A ground-state bootstrap for the pair of XX chains with Ising rungs

Each cell n ∈ ℤ has two spins ½, with Pauli matrices (Xₙ, Yₙ, Zₙ) and (X′ₙ, Y′ₙ, Z′ₙ), and

H = Σₙ [XₙXₙ₊₁ + YₙYₙ₊₁ + X′ₙX′ₙ₊₁ + Y′ₙY′ₙ₊₁ − ZₙZ′ₙ].

Without a trial state, bound ⟨Y′ₙY′ₙ₊₁⟩ and the energy per cell, e, in every translation-invariant ground state.

Bounds are rounded outwards (lower ones down, upper ones up). Widths and percentages come from the printed bounds.

A ground state is stationary and no local operator A can lower its energy, so ⟨[H, A]⟩ = 0 and ⟨A†[H, A]⟩ ≥ 0. For example,

[H, Xₙ] = 2i(−YₙZ′ₙ − Yₙ₋₁Zₙ − ZₙYₙ₊₁),
[H, Zₙ] = 2i(−Xₙ₋₁Yₙ + Yₙ₋₁Xₙ + XₙYₙ₊₁ − YₙXₙ₊₁),
[H, X′ₙ] = 2i(−ZₙY′ₙ − Y′ₙ₋₁Z′ₙ − Z′ₙY′ₙ₊₁),
[H, Z′ₙ] = 2i(−X′ₙ₋₁Y′ₙ + Y′ₙ₋₁X′ₙ + X′ₙY′ₙ₊₁ − Y′ₙX′ₙ₊₁).

A semidefinite program over locally translation-invariant density matrices on four spins (ordered 1, 1′, 2, …) gives only ⟨Y′ₙY′ₙ₊₁⟩ ≤ 1. Each line adds one equation, or the real part of one inequality, rescaled and with its strings translated to the origin. It was picked for its gain and brevity, from up to 12 violated ones tried at that step. Its value at the previous optimum and the program's new bound follow. Any last steps that gained almost nothing are left out.
- A = 3X′₁ + iZ₁Y′₁: ⟨5Z₁Z′₁ − X₁X₂ − Y₁Y₂ − X′₁X′₂ − 9Y′₁Y′₂⟩ ≥ 3 (was −9.00), and now ⟨Y′ₙY′ₙ₊₁⟩ ≤ 0.239.
- A = 2X′₁ + iZ₁Y′₁: ⟨5Z₁Z′₁ − 2X₁X₂ − 2Y₁Y₂ − 2X′₁X′₂ − 8Y′₁Y′₂⟩ ≥ 4 (was 3.74), and now ⟨Y′ₙY′ₙ₊₁⟩ ≤ 0.234.

Starting afresh from e ≤ 4.124:
- A = X₁ + iY₁Z′₁: ⟨Z₁Z′₁ − X₁X₂ − Y₁Y₂ − X′₁X′₂ − Y′₁Y′₂⟩ ≥ 1 (was −4.12), and now e ≤ −0.999.
The short conditions tried left ⟨Y′ₙY′ₙ₊₁⟩ ≥ −1 almost or wholly unchanged.

The state may be averaged over complex conjugation and over the Pauli strings that commute with H, which settles many equations. With the remaining ones that fit the window (for single strings A within it), and the inequalities of all A on k adjacent spins, the bounds are as follows. Widths are those of e, relative to the estimate |e| ≈ 2.6868 from the trial state below.

spins | k | equations | ⟨Y′ₙY′ₙ₊₁⟩ | e | width / |e| | time
4 | 2 | 0 | −1 to 0.226 | −4.124 to −0.999 | 116% | 0.1 s
5 | 2 | 2 | −1 to 0.212 | −3.479 to −0.999 | 92% | 0.2 s
6 | 3 | 8 | −0.920 to −0.014 | −2.9970 to −1.311 | 63% | 0.6 s
7 | 3 | 54 | −0.908 to −0.030 | −2.962 to −1.333 | 61% | 16 s

A matrix-product state of bond dimension 32 has ⟨Y′ₙY′ₙ₊₁⟩ = −0.5964 and proves e ≤ −2.6868. On six spins:

conditions | ⟨Y′ₙY′ₙ₊₁⟩
equations only | −1 to 1
equations, k = 1 | −1 to 0.378
equations, k = 2 | −0.982 to 0.178
equations, k = 3 | −0.920 to −0.014
e ≤ −2.6868 only | −0.970 to −0.149
equations, k = 3, e ≤ −2.6868 | −0.919 to −0.203

On six spins positivity alone gives e ≥ −3.0001, and commutators raise that to −2.9970, closing about 1% of its gap to −2.6868. Without a trial state, the best bounds are −0.908 ≤ ⟨Y′ₙY′ₙ₊₁⟩ ≤ −0.030 and −2.962 ≤ e ≤ −1.333. They come from the first table's row for seven spins. The programs' certificates are not printed.